Bound states of a waveguide dead end with one lead

· · · · · A →
· · · · · B ·
· · · · · C D
· · E F G H ·
I J K L M · ·

The lettered columns are 3, 2, 2, 3, 2, 3 and 2 wide, and the rows, from the top, 3, 2, 3, 3 and 2 high. The arrow continues its row or column to infinity. With hard walls, bound the eigenvalues λₙ of −∇² below the continuum.

Bounds are rounded outwards (lower ones down, upper ones up). Gaps and binding energies come from the printed numbers.

The lead is 3 wide, so the continuum's edge is π²/9 = 1.096623. Cutting off the lead and separating these pieces, with Neumann conditions on all sides that aren't entirely wall, can only lower any level that lies below the edge:

piece | size | hard on | levels/π²
ABC | 3×8 | left, top | (1/6)² + (1/16)² = 73/2304; (1/6)² + (3/16)² = 145/2304; too high: (1/6)² + (5/16)² = 289/2304
D | 2×3 | right, bottom, top | too high: (1/4)² + (1/3)² = 25/144
EFGKLM | 7×5 | bottom, top | 0 + (1/5)² = 1/25; (1/7)² + (1/5)² = 74/1225; too high: (2/7)² + (1/5)² = 149/1225
H | 3×3 | right, bottom | (1/6)² + (1/6)² = 1/18; too high: (1/6)² + (1/2)² = 5/18
IJ | 5×2 | left, bottom, top | too high: (1/10)² + (1/2)² = 13/50

With five values below 1/9, at most five levels lie there. Hard walls around EFGKLM (7×5, with 74/1225) prove at least one.

Cut each lead off. A hard wall at the cut raises the levels. A Robin wall with the coefficient κ = √(t − ε), where t is that lead's threshold, can only lower any level that lies below the energy ε. With ε at the edge, finite elements (Lehmann–Goerisch from below, Ritz from above) bracket the count:

lead kept, in widths | Robin levels ≥ | hard levels ≤ | count | time
0 | 0.5631, 0.8429, 0.9460, 1.065, 1.371 | 0.5632, 0.8657, 1.042, 1.304 | 3 to 4 | 0.2 s
1/2 | 0.5631, 0.8583, 0.9946, 1.071, 1.358 | 0.5632, 0.8617, 1.031, 1.156 | 3 to 4 | 0.2 s
3/2 | 0.5631, 0.8599, 1.010, 1.075, 1.246 | 0.5632, 0.8603, 1.018, 1.095, 1.360 | 4 | 0.2 s

Putting ε at each level gives the lower bounds below, and trial tails that decay at the rate κ give the upper ones. Binding is the edge minus the upper bound.

n | κ | lower | upper | binding/edge | gap/binding
1 | 0.7303 | 0.563162 | 0.563165 | 48.6% | 0.00056%
2 | 0.4862 | 0.860142 | 0.860174 | 21.6% | 0.014%
3 | 0.288 | 1.01358 | 1.01361 | 7.57% | 0.036%
4 | 0.1261 | 1.08066 | 1.08069 | 1.45% | 0.19%

So exactly four levels lie below the edge. The maps give the trial probabilities in percent (uncertified), with the sign of ψ, or ± where both signs matter.

n = 1, with under 1% in the lead:
 ·  ·  ·  ·  · <1  ·
 ·  ·  ·  ·  · <1  ·
 ·  ·  ·  ·  · <1 <1
 ·  ·  8 47 15  2  ·
<1 <1  4 20  4  ·  ·

n = 2, with 1% in the lead:
  ·   ·   ·   ·   ·  +3   ·
  ·   ·   ·   ·   ·  +8   ·
  ·   ·   ·   ·   · +49  +6
  ·   ·  −2  −3  +5 +21   ·
 <1  <1  −1  −1  <1   ·   ·

n = 3, with 13% in the lead:
  ·   ·   ·   ·   · +23   ·
  ·   ·   ·   ·   · +11   ·
  ·   ·   ·   ·   ·  +4  +1
  ·   ·  +7  ±8 −15  −9   ·
 <1  <1  +4  ±3  −2   ·   ·

n = 4, with 33% in the lead:
  ·   ·   ·   ·   · +18   ·
  ·   ·   ·   ·   ·  ±2   ·
  ·   ·   ·   ·   · −12  −2
  ·   ·  −6  ±7 +10  ±1   ·
 <1  <1  −4  ±3  +2   ·   ·